Closing an energy window from both sides: 6 electrons in 5 orbitals of hydrazoic acid with its N1–H bond stretched to 1.35 Å

Hydrazoic acid (HN₃, SMILES N=[N+]=[N-], with its heavy atoms numbered from the left), with its N1–H bond stretched from 1.00 to 1.35 Å. Bond lengths in Å: N1–N2 1.19; N2–N3 1.12. We keep 6 electrons in 5 localized RHF/cc-pVDZ orbitals, and freeze the other 16. Filled in the mean field: 1 = σ(N1–N2), 2 = π(N2–N3), 3 = π(N1–N2). Empty: 4 = π*(N1–N2–N3), 5 = σ*(N1–N2).

H = Σ h_pq E_pq + ½ Σ (pq|rs)(E_pq E_rs − δ_qr E_ps), where E_pq = a_p†a_q + b_p†b_q, and a and b annihilate up and down electrons. Our bounds are for this finite model, defined by these rounded integrals, with h_pq = h_qp, (pq|rs) = (qp|rs) = (rs|pq) and all others zero. All energies are in millihartree.
h11 = −4122, h22 = −2643, h33 = −2811, h44 = −2438, h55 = −2475, h15 = 79, h23 = −306, h24 = 377, h34 = 48
(11|11) = 891, (11|22) = 418, (11|33) = 590, (11|44) = 534, (11|55) = 802, (22|22) = 583, (22|33) = 333, (22|44) = 510, (22|55) = 394, (33|33) = 567, (33|44) = 446, (33|55) = 602, (44|44) = 535, (44|55) = 527, (55|55) = 806
(12|12) = 16, (13|13) = 66, (14|14) = 29, (15|15) = 178, (23|23) = 30, (24|24) = 137, (25|25) = 11, (34|34) = 115, (35|35) = 35, (45|45) = 36
(11|15) = −32, (11|23) = 74, (11|24) = −140, (11|34) = 5, (22|15) = −83, (22|23) = 4, (22|24) = 33, (22|34) = −111, (33|15) = 62, (33|23) = 28, (33|24) = −82, (33|34) = 90, (44|15) = −55, (44|23) = 26, (44|24) = −37, (44|34) = −49, (55|15) = 24, (55|23) = 57, (55|24) = −131, (55|34) = 50
(12|13) = 23, (12|14) = −18, (12|25) = −12, (12|35) = −7, (12|45) = 20, (13|14) = −16, (13|25) = −17, (13|35) = 18, (13|45) = 42, (14|25) = 15, (14|35) = 22, (14|45) = −18, (15|23) = −31, (15|24) = 35, (15|34) = 104, (23|24) = −59, (23|34) = −15, (24|34) = −8, (25|35) = 6, (25|45) = −17, (35|45) = 6

We want a narrow window on the energy E of the lowest singlet. Is the lower bound or the trial state more at fault? The variational 2-RDM (two-electron reduced density matrix) lower bound, or bootstrap, is a semidefinite program. Its unknowns are the one- and two-body moments (expectation values), and it minimizes ⟨H⟩ under conditions that the true state meets. The moments that it finds, the minimizer, need not be those of any state. They can be taken real, and averaged over spin rotations and the changes of orbitals' signs that leave H unchanged. We start with the sum rules ⟨N⟩ = 6, ⟨E_pq N⟩ = 6⟨E_pq⟩ and ⟨S²⟩ = 0, and with ⟨O†O⟩ ≥ 0 for every O that removes two electrons (the P condition), adds two (Q) or moves one (G). At each step we try further conditions, going on to larger ones, up to a limit, if none gains much. We shortlist them by their results, and from that list keep the cheapest that gains at least three quarters as much as the best. We then try some larger trial states, and take the smallest that would gain more than that condition did. As if full CI were out of reach, we allow at most 42 coefficients.

For orbital 1, say, α1 = a1†a1, β1 = b1†b1, α1′ = 1 − α1, n1 = E11, m1 = 2 − n1, S1 is its spin, and z1, s1 and d1 project on zero, single and double occupation. A configuration lists the number of electrons in each orbital. The upper bound comes from a cheap configuration-interaction (CI) trial state, here CI in the configurations 22200, 20220, 12111 and 22020, at −12012.576. Its main configurations, with their weights rounded down, are 22200 97.2%, 20220 1.3%, 22020 0.81%, 12111 0.58%. We start from the minimizer's likeliest configuration, and add others, now and later, in order of their gains in perturbation theory. Numbers are computed in floating point unless they are called proved. Proved bounds are rounded outwards. Unproved energies and gains can be off by 1 in their last digit, as we round them so that they add up. Working uses the printed numbers, an expectation value given without working uses the unrounded moments, and a 0 may be a small number rounded.

Step 1. P, Q and G give −12029.068, which leaves a gap of 16.492. We show a few of the moments, rounded, in units of 10⁻⁵. We mostly pick ones that differ a lot from the trial state's, or that a test below depends on.
moment | meaning | trial state | minimizer
d5 | σ*(N1–N2) doubly occupied | 0 | 363
m3 | holes in π(N1–N2) | 2217 | 3753
n4 | electrons in π*(N1–N2–N3) | 4993 | 7133
m2n4 | holes in π(N2–N3) times electrons in π*(N1–N2–N3) | 5551 | 6953
m3n4 | holes in π(N1–N2) times electrons in π*(N1–N2–N3) | 3849 | 6751
S4·S5 | spin correlation of π*(N1–N2–N3) and σ*(N1–N2) | −166 | −314
E51² | a pair from σ(N1–N2) to σ*(N1–N2) | 0 | −10961
Against the trial state, the minimizer changes the terms of H that move no electrons by +22.64. Among the others, it saves most on moving a pair from σ(N1–N2) to σ*(N1–N2) (−19.51).

Erdahl's T1 condition is ⟨O†O + OO†⟩ ≥ 0 for any sum O of products of three annihilators. The three-body terms cancel. T2 is like T1, but for products of a creator followed by two annihilators. The negative eigenvalues of the whole T1 matrix, over spin orbitals, add up to −1512 in those units, with most weight on products of the orbitals 344 (16%), 135 (15%), 345 (14%) and 244 (13%). Those of T2 add up to −9915, led by 4†35 (6%), 4†15 (6%), 3†34 (5%) and 3†35 (4%).

To find the numbered tests, we scan thousands of simple inequalities at the minimizer, and pick a few that it breaks, favouring short ones with a large estimated gain.

(1) An odd number of electrons in π(N2–N3) and π(N1–N2) leaves a net spin. With Y = m2 + m3 − 2 n4 + 1 and T = S2 + S3, Y + 2Tz is odd, so its square is at least 1, and averaging over rotations gives 3Y² + 4T² ≥ 3.
⟨Y²⟩ = ⟨1 + 3 m2 + 3 m3 + 2 z2 + 2 z3 + 8 d4 + 2 m2m3 − 4 m2n4 − 4 m3n4⟩ = 100000 + 3(3509) + 3(3753) + 2(1546) + 2(1405) + 8(3123) + 2(513) − 4(6953) − 4(6751) = 98882
⟨T²⟩ = ⟨¾ s2 + ¾ s3 + 2 S2·S3⟩ = ¾(418) + ¾(943) + 2(−278) ≈ 465
⟨3Y² + 4T² − 3⟩ = 3(98882) + 4(465) − 300000 = −1494, which is impossible. The trial state gives 0.

(2) The spin of σ*(N1–N2) can't pair fully with σ(N1–N2) and π*(N1–N2–N3) at once. They have spin j ≤ 1, and its product with a spin ½ is at least −(j + 1)/2. So S5·(S1 + S4) ≥ −s5.
⟨s5 + S1·S5 + S4·S5⟩ = 657 + (−412) + (−314) = −69, which is impossible. The trial state gives 29.8.

T2′ extends T2 by letting each of its two squares add its own single annihilators, on any of the same orbitals, to O. Braces limit O to some orbitals. Three sets in braces give the orbitals for each of O's three factors. Doublet or quartet limits O to that spin. We can ask that a few orbitals have a positive reduced density matrix, with only the electron numbers and spins that the other orbitals can complete. Its higher moments are new unknowns, shared with any other condition on those orbitals.
A condition's cost is its number of Lagrange multipliers: one for an equation or inequality, and r(r + 1)/2 for each spin block with r rows, which makes 1000 for P, Q and G. Its least eigenvalue is that of its matrix at the current minimizer, in the moments' units, with a row for each distinct product of operators. Its gain is the rise in the bound when we add it and solve again. A density matrix has a row for each allowed state. Higher moments are chosen to make the least eigenvalue as large as possible, even where kept conditions share them.
To search for good orbitals for a type of condition, we estimate the gains of many choices, solve with up to three of the most promising, and list the best. Other candidates may just take the orbitals of a numbered test. In all we solve with 12 conditions, and list 7.
condition | cost | least eigenvalue | gain
(1) alone | 1 | – | 0.040
(2) for every choice of orbitals | 30 | – | 0.077
quartet T2 on {1,4,5} | 45 | −88 | 0.207
doublet T1 on {5}{1,3}{1,3,4,5} | 55 | −107 | 0.325
density matrix of {2,3,4} | 91 | −11 | 0.202
density matrix of {1,4,5} | 91 | −8.9 | 0.433
T2′ on {1,4,5}†{5}{1,3} | 231 | −80 | 0.188
We keep doublet T1 on {5}{1,3}{1,3,4,5}, and the gap falls to 16.167.

We can also lower the upper bound. The trial state has 5 coefficients, one for each spin-adapted configuration, and we try some with more.
trial state | coefficients | fall in energy
CI with a fixed number of electrons in each group of orbitals (2 in {1,5}, 2 in {2,4}, 2 in {3}) | 10 | −13.090
the same CI with 02202, 21120, 11211, 22002 and 22110 added | 11 | 13.087
CISD (up to two electrons moved from 22200) | 28 | 13.615
multireference CISD (up to two electrons moved from 22200 or 20220) | 39 | 14.144
We move to the same CI with 02202, 21120, 11211, 22002 and 22110 added, at −12025.663, and the gap falls to 3.080.

Step 2.
moment | meaning | trial state | minimizer
m3 | holes in π(N1–N2) | 3264 | 3739
n4 | electrons in π*(N1–N2–N3) | 6341 | 7073
z1 | σ(N1–N2) empty | 246 | 301
S1·S5 | spin correlation of σ(N1–N2) and σ*(N1–N2) | −380 | −427
E51² | a pair from σ(N1–N2) to σ*(N1–N2) | −9722 | −10697

The negative eigenvalues of T1 add up to −699, led by 155 (13%), 244 (12%), 344 (10%) and 145 (8%). Those of T2 add up to −5107, led by 4†35 (6%), 3†14 (6%), 2†25 (4%) and 4†45 (4%).

(3) W = 3 S1·S5 − 5 S1·S4 vanishes unless σ(N1–N2) has an unpaired electron. If only orbital 5 has one too, W ≥ −9/4, and if only 4 has, W ≥ −5/4. If both have, W is −½ in the quartet and −3 or 4 in the doublets. So W ≥ −3 s1.
⟨3 s1 + 3 S1·S5 − 5 S1·S4⟩ = 3(640) + 3(−427) − 5(155) = −136, which is impossible. The trial state gives 21.8.

(4) This tests the amplitude for moving two electrons from σ(N1–N2) and π*(N1–N2–N3) to π(N1–N2) and σ*(N1–N2) with the T2 operators u = b1†a1a5, v = b3†a1a4 and w = b2†a1a4, writing (u,v) for ⟨u†v + vu†⟩.
(u,u) = ⟨α1β1′α5 + α1′β1α5′⟩ = ⟨½ m1 − z1 + ⅔ S1·S5⟩ = ½(1243) − 301 + ⅔(−427) ≈ 36
(v,v) = ⟨α1β3′α4 + α1′β3α4′⟩ = ⟨½ m1 − ¼ m1m3 − ¼ m1n4 + ¼ m3n4 + ⅓ S1·S3 + ⅓ S1·S4 + ⅓ S3·S4⟩ = ½(1243) − ¼(732) − ¼(867) + ¼(6540) + ⅓(−188) + ⅓(155) + ⅓(−490) ≈ 1682
(w,w) = ⟨α1β2′α4 + α1′β2α4′⟩ = ⟨½ m1 − ¼ m1m2 − ¼ m1n4 + ¼ m2n4 + ⅓ S1·S2 + ⅓ S1·S4 + ⅓ S2·S4⟩ = ½(1243) − ¼(153) − ¼(867) + ¼(6884) + ⅓(−20) + ⅓(155) + ⅓(−44) ≈ 2118
(u,v) = ⟨−a5†b3†b1a4⟩ = ⟨−⅓ E31E54 − ⅙ E51E34⟩ = −⅓(−1700) − ⅙(2166) ≈ 206
(u,w) = ⟨−a5†b2†b1a4⟩ = ⟨−⅓ E21E54 − ⅙ E51E24⟩ = −⅓(−296) − ⅙(−39) ≈ 105
(v,w) = ⟨b3†b2α1′ − b3†b2α4⟩ = ⟨⅓ E32m1 − ⅓ E32n4 − ⅙ E31E12 − ⅙ E42E34⟩ = ⅓(−191) − ⅓(3693) − ⅙(76) − ⅙(−1590) ≈ −1042
For O = 15u − 3v − 2w, (O,O) = 225(36) + 9(1682) + 4(2118) − 90(206) − 60(105) + 12(−1042) = −5634, which is impossible. The trial state gives 697.

We solve with 10 conditions, and list 7.
condition | cost | least eigenvalue | gain
(3) alone | 1 | – | 0.021
quartet T1 | 55 | 0 | 0.000
density matrix of {1,4,5} | 91 | −4.5 | 0.203
T2 on {1,2,3}†{1}{4,5} | 99 | −25 | 0.045
T2′ on {1,4}†{5}{1,4} | 115 | −6.1 | 0.003
quartet T2 on {1,2,3,4} | 300 | −31 | 0.203
density matrix of {1,2,3,4} | 475 | −4.1 | 0.665
We keep the density matrix of {1,2,3,4}, and the gap falls to 2.415.

trial state | coefficients | fall in energy
the same CI with 12021 and 02022 added | 13 | 0.777
CISD (up to two electrons moved from 22200) | 28 | 0.528
multireference CISD (up to two electrons moved from 22200 or 20220) | 39 | 1.057
CI with at most two singly occupied orbitals | 40 | −12.679
We move to the same CI with 12021 and 02022 added, at −12026.440, and the gap falls to 1.638.

Step 3. The unit is now 10⁻⁴.
moment | meaning | trial state | minimizer
d4 | π*(N1–N2–N3) doubly occupied | 291 | 312
m2 | holes in π(N2–N3) | 315 | 342
n4 | electrons in π*(N1–N2–N3) | 659 | 702
E42² | a pair from π(N2–N3) to π*(N1–N2–N3) | −2318 | −2387
E51² | a pair from σ(N1–N2) to σ*(N1–N2) | −995 | −1048
Against the trial state, the minimizer changes the terms of H that move no electrons by +4.12. Among the others, it saves most on moving a pair from σ(N1–N2) to σ*(N1–N2) (−0.94), then a pair from π(N2–N3) to π*(N1–N2–N3) (−0.94), then an electron from π(N1–N2) to π*(N1–N2–N3) (−0.68).

The negative eigenvalues of T1 add up to −31, led by 345 (20%), 145 (13%), 155 (11%) and 144 (10%). Those of T2 add up to −258, led by 4†35 (7%), 3†14 (7%), 4†15 (5%) and 3†34 (5%).

We solve with 18 conditions, and list 9. From a long list like this one we also drop some at random, but never the best of all.
condition | cost | least eigenvalue | gain
quartet T1 | 55 | 0 | 0.000
quartet T2 on {1,2,3,4} | 300 | 0.01 | 0.000
quartet T2 on {1,3,4,5} | 300 | −3.0 | 0.035
T2 on {3,4}†{1,5}{2,3,4} | 378 | −4.8 | 0.156
doublet T1 | 820 | −5.2 | 0.229
all of T1 | 875 | −5.2 | 0.229
quartet T2 | 1275 | −6.2 | 0.267
T2 on {1,2,3,4,5}†{1,5}{1,3,4,5} | 2155 | −6.3 | 0.216
T2 on {1,2,3,4,5}†{3,4,5}{1,2,3,4} | 6085 | −7.8 | 0.278
The last addition has cut the gain of quartet T2 on {1,2,3,4} from 0.203 to 0.000. We keep doublet T1, and the gap falls to 1.409.

trial state | coefficients | fall in energy
the same CI with 11121 and 02220 added | 16 | 0.526
the same CI with 11121, 02220, 00222 and 12201 added | 18 | 0.885
the same CI with 11121, 02220, 00222, 12201, 21210, 10221, 21102 and 02112 added | 22 | 1.115
multireference CISD (up to two electrons moved from 22200 or 20220) | 39 | 0.280
We move to the same CI with 11121 and 02220 added, at −12026.966, and the gap falls to 0.883.

Step 4.
moment | meaning | trial state | minimizer
m2 | holes in π(N2–N3) | 320 | 342
n4 | electrons in π*(N1–N2–N3) | 671 | 701
m2n4 | holes in π(N2–N3) times electrons in π*(N1–N2–N3) | 636 | 677
E42² | a pair from π(N2–N3) to π*(N1–N2–N3) | −2325 | −2388
E51² | a pair from σ(N1–N2) to σ*(N1–N2) | −991 | −1030

The whole T1 matrix has hardly any negative part. The negative eigenvalues of T2 add up to −48, led by 4†35 (9%), 3†14 (8%), 3†34 (7%) and 3†24 (6%).

condition | cost | least eigenvalue | gain
quartet T1 | 55 | 0 | 0.000
all of T1 | 875 | 0 | 0.000
quartet T2 | 1275 | −1.2 | 0.047
T2 on {2,3,4,5}†{2,3,4}{1,2,3,5} | 3906 | −1.6 | 0.050
T2 on {2,3,4,5}†{1,2,3,4,5}{1,2,3,4,5} | 5870 | −1.9 | 0.074
T2 on {1,2,3,4,5}†{3,4,5}{1,2,3,4} | 6085 | −2.3 | 0.057
We keep T2 on {2,3,4,5}†{1,2,3,4,5}{1,2,3,4,5}, and the gap falls to 0.809.

trial state | coefficients | fall in energy
the same CI with 00222 and 12201 added | 18 | 0.359
the same CI with 00222, 12201, 21210 and 21102 added | 20 | 0.538
the same CI with 00222, 12201, 21210, 21102, 10221, 02112, 20022 and 20202 added | 24 | 0.626
We move to the same CI with 00222 and 12201 added, at −12027.325, and the gap falls to 0.450.

We stop here, as the conditions have grown too costly.

These four additions cost 7220. Leaving out each addition in turn would lose 0.000, 0.026, 0.016 and 0.074. So doublet T1 on {5}{1,3}{1,3,4,5} could now be dropped. For comparison, with the last trial state, P, Q and G would leave 0.692 with all of T1 at a cost of 875, or 0.321 with all of T2′ at a cost of 10455.

For the conditions that we kept, the Lagrange multipliers write H as a constant plus terms with nonnegative expectation values (a sum-of-squares certificate, too long to print). Rounding them and the trial state, checking in exact arithmetic and rounding the result outwards proves −12027.776 ≤ E ≤ −12027.324.
Evaluating the certificate in the trial state shows where the remaining gap is, rounded so as to add up: 0.003 in P, 0.063 in Q, 0.158 in G, 0.099 in the density matrix of {1,2,3,4}, 0.037 in doublet T1 and 0.090 in T2 on {2,3,4,5}†{1,2,3,4,5}{1,2,3,4,5}. The other condition has under 0.001. Full CI, which is affordable here, gives −12027.615, so 0.290 of the gap is the trial state's own error.